A sum of squares for free fermions on a trigonal bipyramid

The c are fermion operators, and n = c†c. There are N particles. Enclose the lowest eigenvalue E₀ of
  (a) H = (c†₁c₂ + c†₁c₃ − c†₁c₄ − 2c†₁c₅ + c†₂c₃ − c†₂c₄ + c†₂c₅ − c†₃c₄ + c†₃c₅ + h.c.); N = 2
  (b) H = −n₄ − n₅ − (3c†₁c₂ + 3c†₁c₃ + 3c†₁c₄ + 3c†₁c₅ + 3c†₂c₃ + 3c†₂c₄ + 3c†₂c₅ + 3c†₃c₄ + 3c†₃c₅ + h.c.); N = 3

Bounds are rounded outwards (lower ones down, upper ones up). Unless stated otherwise, percentages come from the rounded numbers as printed.

(a) The aim is to write the energy as a constant plus squares A†A, whose means cannot be negative. H is unchanged by complex conjugation and the site permutation (2 3). Average the ground state over the group that these generate, and write ≃ between operators that then have equal means. Then H ≃ 4c†₁c₂ − 2c†₁c₄ − 4c†₁c₅ + 2c†₂c₃ − 4c†₂c₄ + 4c†₂c₅. Take
  A₁ = 2c₁ − c₂ − c₃ − 3c₅
    A₁†A₁ = 4n₁ + n₂ + n₃ + 9n₅ − (2c†₁c₂ + 2c†₁c₃ + 6c†₁c₅ − c†₂c₃ − 3c†₂c₅ − 3c†₃c₅ + h.c.) ≃ 4n₁ + 2n₂ + 9n₅ − 8c†₁c₂ − 12c†₁c₅ + 2c†₂c₃ + 12c†₂c₅
  A₂ = c₁ + c₂ + c₃ − c₄
    A₂†A₂ = n₁ + n₂ + n₃ + n₄ + (c†₁c₂ + c†₁c₃ − c†₁c₄ + c†₂c₃ − c†₂c₄ − c†₃c₄ + h.c.) ≃ n₁ + 2n₂ + n₄ + 4c†₁c₂ − 2c†₁c₄ + 2c†₂c₃ − 4c†₂c₄
  A₃ = 2c†₁ − c†₂ − c†₃ + 2c†₅
    A₃†A₃ = 10 − 4n₁ − n₂ − n₃ − 4n₅ + (2c†₁c₂ + 2c†₁c₃ − 4c†₁c₅ − c†₂c₃ + 2c†₂c₅ + 2c†₃c₅ + h.c.) ≃ 10 − 4n₁ − 2n₂ − 4n₅ + 8c†₁c₂ − 8c†₁c₅ − 2c†₂c₃ + 8c†₂c₅
  (Σn − 2) ≃ −2 + n₁ + 2n₂ + n₄ + n₅, whose mean is 0
Let W = A₁†A₁ + 5A₂†A₂ + A₃†A₃ − 5(Σn − 2), and compare it with the energy term by term:
operator | coefficient in W | in 5H
c†₁c₂ | −8 + 5·4 + 8 = 20 | 20
c†₁c₄ | 5·(−2) = −10 | −10
c†₁c₅ | −12 − 8 = −20 | −20
c†₂c₃ | 2 + 5·2 − 2 = 10 | 10
c†₂c₄ | 5·(−4) = −20 | −20
c†₂c₅ | 12 + 8 = 20 | 20
n₁ | 4 + 5 − 4 − 5 = 0 | 0
n₂ | 2 + 5·2 − 2 − 5·2 = 0 | 0
n₅ | 9 − 4 − 5 = 0 | 0
n₄ | 5 − 5 = 0 | 0
1 | 10 − 5·(−2) = 20 | 0
So 5H ≃ W − 20. As ⟨W⟩ ≥ 0, E₀ ≥ −4.

For an upper bound, take the state (unnormalized; a ket lists its sites' occupations, and its own creation operators stand in the order of those sites):
  |11000⟩ − |10100⟩ + |01100⟩ − |01001⟩ + |00101⟩ on sites 1, 2, 3, 4 and 5, with ⟨c†₁c₂⟩ = ⟨c†₁c₃⟩ = ⟨c†₂c₅⟩ = ⟨c†₃c₅⟩ = −1/5, ⟨c†₁c₄⟩ = ⟨c†₂c₄⟩ = ⟨c†₃c₄⟩ = 0, ⟨c†₁c₅⟩ = 2/5, ⟨c†₂c₃⟩ = −2/5
This gives 8·(−1/5) − 4·(2/5) + 2·(−2/5) = −4 from the hopping. So ⟨H⟩ = −4. The bounds meet, so E₀ = −4.

(b) H is unchanged by complex conjugation and the site permutations (1 2 3), (1 2) and (4 5). Average the ground state over the group that these generate, and write ≃ between operators that then have equal means. Then H ≃ −2n₄ − 18c†₁c₂ − 36c†₁c₄. Take
  A₁ = c₁ + c₂ + c₃ − c₄ − c₅
    A₁†A₁ = n₁ + n₂ + n₃ + n₄ + n₅ + (c†₁c₂ + c†₁c₃ − c†₁c₄ − c†₁c₅ + c†₂c₃ − c†₂c₄ − c†₂c₅ − c†₃c₄ − c†₃c₅ + c†₄c₅ + h.c.) ≃ 3n₁ + 2n₄ + 6c†₁c₂ − 12c†₁c₄ + 2c†₄c₅
  A₂ = 8c†₁ + 8c†₂ + 8c†₃ + c†₄ + 13c†₅
    A₂†A₂ = 362 − 64n₁ − 64n₂ − 64n₃ − n₄ − 169n₅ − (64c†₁c₂ + 64c†₁c₃ + 8c†₁c₄ + 104c†₁c₅ + 64c†₂c₃ + 8c†₂c₄ + 104c†₂c₅ + 8c†₃c₄ + 104c†₃c₅ + 13c†₄c₅ + h.c.) ≃ 362 − 192n₁ − 170n₄ − 384c†₁c₂ − 672c†₁c₄ − 26c†₄c₅
  (Σn − 3) ≃ −3 + 3n₁ + 2n₄, whose mean is 0
Let W = 4A₁†A₁ + A₂†A₂ + 61(Σn − 3):
operator | in W | in 20H
c†₁c₂ | 4·6 − 384 = −360 | −360
c†₁c₄ | 4·(−12) − 672 = −720 | −720
n₄ | 4·2 − 170 + 61·2 = −40 | −40
n₁ | 4·3 − 192 + 61·3 = 3 | 0
c†₄c₅ | 4·2 − 26 = −18 | 0
1 | 362 + 61·(−3) = 179 | 0
So 20H ≃ W − 179 − 3n₁ + 18c†₄c₅. As ⟨W⟩ ≥ 0 and products of n's have means in [0, 1] and the other terms in [−½, ½], E₀ ≥ (−179 − 3 − 9)/20 = −9.55.

For an upper bound, take the state:
  4|11010⟩ − 4|11001⟩ + 3|10110⟩ − 3|10101⟩ − 4|10011⟩ − |01110⟩ + |01101⟩ + 3|01011⟩ + |00111⟩ on sites 1, 2, 3, 4 and 5, with ⟨c†₁c₂⟩ = −3/13, ⟨c†₁c₃⟩ = 2/39, ⟨c†₁c₄⟩ = ⟨c†₁c₅⟩ = ⟨c†₂c₄⟩ = ⟨c†₂c₅⟩ = ⟨c†₃c₄⟩ = ⟨c†₃c₅⟩ = 5/26, ⟨c†₂c₃⟩ = 9/26, ⟨n₄⟩ = ⟨n₅⟩ = 2/3
This gives −6·(−3/13) − 6·(2/39) − 36·(5/26) − 6·(9/26) = −103/13 from the hopping and −2·(2/3) = −4/3 from the site terms. So ⟨H⟩ = −361/39 ≤ −9.2564.

Hence −9.55 ≤ E₀ ≤ −9.2564, a gap of 3.7% of the energy that the trial state gains by hopping (7.923). Numerically (uncertified) E₀ ≈ −9.2621, so the lower bound has 98% of the slack. Of the unrounded lower bound's slack in the ground state, in shares rounded to add up, the squares in turn hold 24%, under 1%, and the leftover terms 76%.